Spin-polarized electrons in a Landau level at ν = 3/7 with V₁ and V₃ repulsion: bounds in the thermodynamic limit

Spin-polarized electrons are restricted to a Landau level of the infinite plane, at filling ν = 3/7. Pairs of relative angular momentum m have the energies V₁ = 1 and V₃ = 0.1, and the others none. The magnetic length is 1. Bound e, the least energy per particle of a translation-invariant state.

Bounds are rounded outwards (lower ones down, upper ones up). Gaps come from the printed numbers.

Uniform Hartree–Fock has e₀ = 2ν Σ V_m = 33/35. Fourier components b_G of the local filling add Σ b_G² U(G)/(2ν), where U = 4 Σ V_m L_m(G²) exp(−G²/2) = (22/5 − (26/5) G² + (3/5) G⁴ − (1/15) G⁶) exp(−G²/2). These periodic states (the crystals are triangular), averaged over translations, bound e from above. Each shows its first shells with |b_G| > 0.002, with U at the unrounded G, and r collects the other shells and the rounding.
Stripes of wave number 1.65, G ≈ 1.65, 3.30, 4.95: e₀ + (7/6)·[2·0.310²·(−1.706) + 2·0.069²·(−0.290) + 2·0.083²·(−0.004) + r] ≤ 0.557, with r ≈ −0.0007.
Electron crystal, G ≈ 1.76, 3.05, 3.53: e₀ + (7/6)·[6·0.196²·(−1.684) + 6·0.046²·(−0.434) + 6·0.013²·(−0.191) + r] ≤ 0.483, with r ≈ −0.0007.
Two-electron bubbles, G ≈ 1.25, 2.16, 2.49: e₀ + (7/6)·[6·0.178²·(−1.142) + 6·0.022²·(−1.317) + 6·0.051²·(−0.927) + r] ≤ 0.660, with r ≈ −0.0077.
Three-electron bubbles, G ≈ 1.02, 1.76, 2.04: e₀ + (7/6)·[6·0.174²·(−0.250) + 6·0.030²·(−1.684) + 6·0.054²·(−1.459) + r] ≤ 0.838, with r ≈ −0.01.

The pair projector on m has the Fourier transform 4π L_m(q²) exp(−q²/2), with Laguerre's L_m. A positive-definite interaction costs at least its Hartree energy less its self-energy, which for that projector is ν − (−1)^m per particle. Pairs with even m don't occur, so their energies can be changed freely, and the others can be lowered. So use any pair energies w_m with w_m ≤ V_m for odd m and P(x) = Σ w_m L_m(x) ≥ 0 for x = q² ≥ 0. Then e ≥ −(4/7) Σ_even w_m + (10/7) Σ_odd w_m.
With w₀, …, w₄ = 0.82, 0.434, 0.235, 0.1, 0.051, Σ w_m L_m(x) = 1.64 − 1.408 x + 0.841 x²/2! − 0.304 x³/3! + 0.051 x⁴/4!. An exact root count shows P ≥ 0, with local minima of 0.0028 at q ≈ 1.78 and 0.028 at q ≈ 2.95. So e ≥ (−4/7)·1.106 + (10/7)·0.534 ≥ 0.130.

The table gives the best such bound, with w_m to six places, as more m are used, so its rows are separate certificates that can beat the more coarsely rounded working above. It also describes the dual optimum (uncertified): the rings where P = 0, which carry all its structure factor, and its pairs per particle in each channel, which would be 6/7 without correlations.
m ≤ | e ≥ | gap | first rings, q | pairs, m = 1, 3, … | time
0 | 0.000 | 105% | – | – | 7 ms
2 | 0.000 | 105% | – | – | 0.1 s
4 | 0.133 | 76% | 1.78, 2.97 | 0, 1.33 | 0.4 s
6 | 0.133 | 76% | 1.78, 2.97 | 0, 1.33, 2.40 | 0.4 s
8 | 0.134 | 76% | 1.78, 2.95 | 0, 1.34, 2.26, 0 | 0.2 s
12 | 0.144 | 74% | 1.75, 2.53, 3.17 | 0, 1.44, 1.84, 0 | 0.4 s
20 | 0.144 | 74% | 1.75, 2.51, 3.16 | 0, 1.45, 1.83, 0 | 0.4 s
32 | 0.145 | 73% | 1.74, 2.37, 2.78 | 0, 1.45, 1.80, 0 | 0.9 s
So 0.145 ≤ e ≤ 0.483, with the lower bound from the row m ≤ 32, whose own certificate isn't printed. Gaps are shares of e₀ − 0.483 ≈ 0.46, and include the trial state's error.

Other fillings, with m ≤ 20:
ν | e ≥ | e ≤ | best state tried
1/6 | 0.000 | 0 | Laughlin 1/5 with quasiholes
1/4 | 0.000 | 0.058 | electron crystal
1/3 | 0.019 | 0.212 | electron crystal
2/5 | 0.102 | 0.394 | electron crystal
1/2 | 0.315 | 0.718 | electron crystal